Quantum bond vibrations in a C₁₅H₁₃⁺ skeleton with one six-membered ring and one eight-membered ring

In a Su–Schrieffer–Heeger model without Coulomb terms, 14 π electrons in all, each of spin ½, move on 15 carbon atoms, bonded along 1–2–3–4–5–6–7–8–9–10–11–12–13–14–3, 8–13, 12–15. The one-electron matrix h has −t on each of the 16 bonds, and each t is the coordinate of its own untruncated oscillator, with the potential (t − 1)²/κ and the quantum ω. In units of an unstrained bond's hopping, κ = 0.6 and ω = 0.05. Enclose the ground energy E, counted from the free oscillators' zero-point energy.

Bounds are rounded outwards (lower ones down, upper ones up), and both terms of a bond's energy are rounded so as to lower it. The tables' gaps come from the printed numbers.

At t = 1, det(x + h) = x(x¹⁴ − 16x¹² + 99x¹⁰ − 303x⁸ + 484x⁶ − 385x⁴ + 124x² − 6). The occupied Hückel levels are −2.357, −1.933, −1.662, −1.276, −1.242, −0.846, −0.241, which before rounding give −19.115. A Lewis structure that doubles 2–3, 4–5, 6–7, 8–9, 10–11, 12–15, 13–14, at t = 1.6, gives E ≤ −7·2.6 = −18.2.

At any geometry the electrons' energy is at least −tr|X| − μ, with X = h − μ, and tr|X| ≤ tr(A + XA⁻¹X)/2 for every matrix A > 0. That is quadratic in the t's, so H lies above a set of softened harmonic oscillators. For μ = 0 and a diagonal A, each atom adds −A/2. A bond gains −ct², with c the mean of 1/A on its two atoms, and its ground energy is −c/(1 − κc) + (ω/2)(√(1 − κc) − 1).
A = 2.1, as in McClelland's bound, gives E ≥ −15·1.05 − 16(0.6667 + 0.0039) = −26.4796. Better, take A = 1.5 on the two atoms with one bond, 2 on the nine atoms with two bonds and 2.4 on the four atoms with three bonds:
one bond of type 1–2: c = 7/12, 1 − κc = 13/20, energy −0.8975 − 0.0049
one bond of type 1–3: c = 13/24, 1 − κc = 27/40, energy −0.8025 − 0.0045
five bonds of type 2–2: c = 1/2, 1 − κc = 7/10, energy −0.7143 − 0.0041
seven bonds of type 2–3: c = 11/24, 1 − κc = 29/40, energy −0.6322 − 0.0038
two bonds of type 3–3: c = 5/12, 1 − κc = 3/4, energy −0.5556 − 0.0034
So E ≥ −(2·1.5 + 9·2 + 4·2.4)/2 − 1·0.9024 − 1·0.807 − 5·0.7184 − 7·0.636 − 2·0.559 = −26.1714.

From above, relaxing the bonds to t = 1 + κp, with p the bond order, moves the levels to −3.14, −2.61, −2.27, −1.76, −1.72, −1.28, −0.46, at an elastic cost of 3.694. From the unrounded levels, that determinant gives E ≤ −22.753, and mixing in states with one phonon and one electron–hole pair gives E ≤ −22.780 (20 ms). The unrounded levels' HOMO–LUMO gap goes from 0.241 to 0.459. The tables give upper minus lower bound relative to the upper bound's gain over Hückel, here 3.665. The choice A = |X|, with μ at the Fermi level, makes the inequality exact at one geometry. At the relaxed one its diagonal is 1.40, 1.89, 2.02, 1.73, 1.74, 1.78, 1.70, 2.08, 1.73, 1.86, 1.72, 2.20, 1.98, 1.67, 1.17. The first two rows are worked above, and the last bound is a separate certificate with a full matrix A.
A | E ≥ | gap
a number | −26.4796 | 101%
by number of bonds | −26.1714 | 93%
|X| with every t ≈ 1.36 | no bound: the oscillators are unstable | undefined
|X| at the relaxed geometry | no bound: the oscillators are unstable | undefined
optimized (30 ms) | −22.914 | 3.7%

The optimized A leaves frequencies of 0.26, 0.33, 0.39, 0.45, 0.53, 0.58, 0.61, 0.63, 0.68, 0.74, 0.78, 0.80, 0.82, 0.83, 0.85, 0.86 times ω. Against the determinant it loses 0.161, 8.7% of that in the potential's minimum and 91.3% in zero-point energy, while the phonon admixture gains 0.027. Uncertified:
bonds | Hückel p | relaxed t | mean t in the lower bound
1–2 | 0.86 | 1.54 | 1.53
2–3 | 0.47 | 1.25 | 1.25
3–4 | 0.51 | 1.27 | 1.28
3–14 | 0.58 | 1.38 | 1.37
4–5 | 0.71 | 1.47 | 1.45
5–6 | 0.53 | 1.26 | 1.28
6–7 | 0.74 | 1.50 | 1.47
7–8 | 0.44 | 1.21 | 1.24
8–9 | 0.68 | 1.44 | 1.41
8–13 | 0.46 | 1.28 | 1.28
9–10 | 0.57 | 1.31 | 1.33
10–11 | 0.75 | 1.48 | 1.46
11–12 | 0.48 | 1.26 | 1.26
12–13 | 0.44 | 1.26 | 1.25
12–15 | 0.73 | 1.46 | 1.45
13–14 | 0.60 | 1.35 | 1.35

one change | range of relaxed t | E ≥, relaxed A | E ≥, optimized A | E ≤ | gap
ω = 0.03 | as above | unstable | −22.854 | −22.770 | 2.3%
ω = 0.3 | as above | unstable | −23.537 | −22.892 | 17%
ω = 0.5 | as above | unstable | −23.960 | −22.962 | 26%
ω = 1 | as above | unstable | −24.898 | −23.100 | 45%
κ = 0.1 | 1.04 to 1.09 | −19.748 | −19.748 | −19.720 | 4.6%
κ = 0.2 | 1.08 to 1.17 | −20.382 | −20.379 | −20.327 | 4.3%
κ = 0.3 | 1.12 to 1.26 | −21.016 | −21.011 | −20.937 | 4.1%
κ = 1.2 | 1.34 to 2.10 | unstable | −26.816 | −26.542 | 3.7%
κ = 1.5 | 1.39 to 2.39 | unstable | −28.821 | −28.456 | 3.9%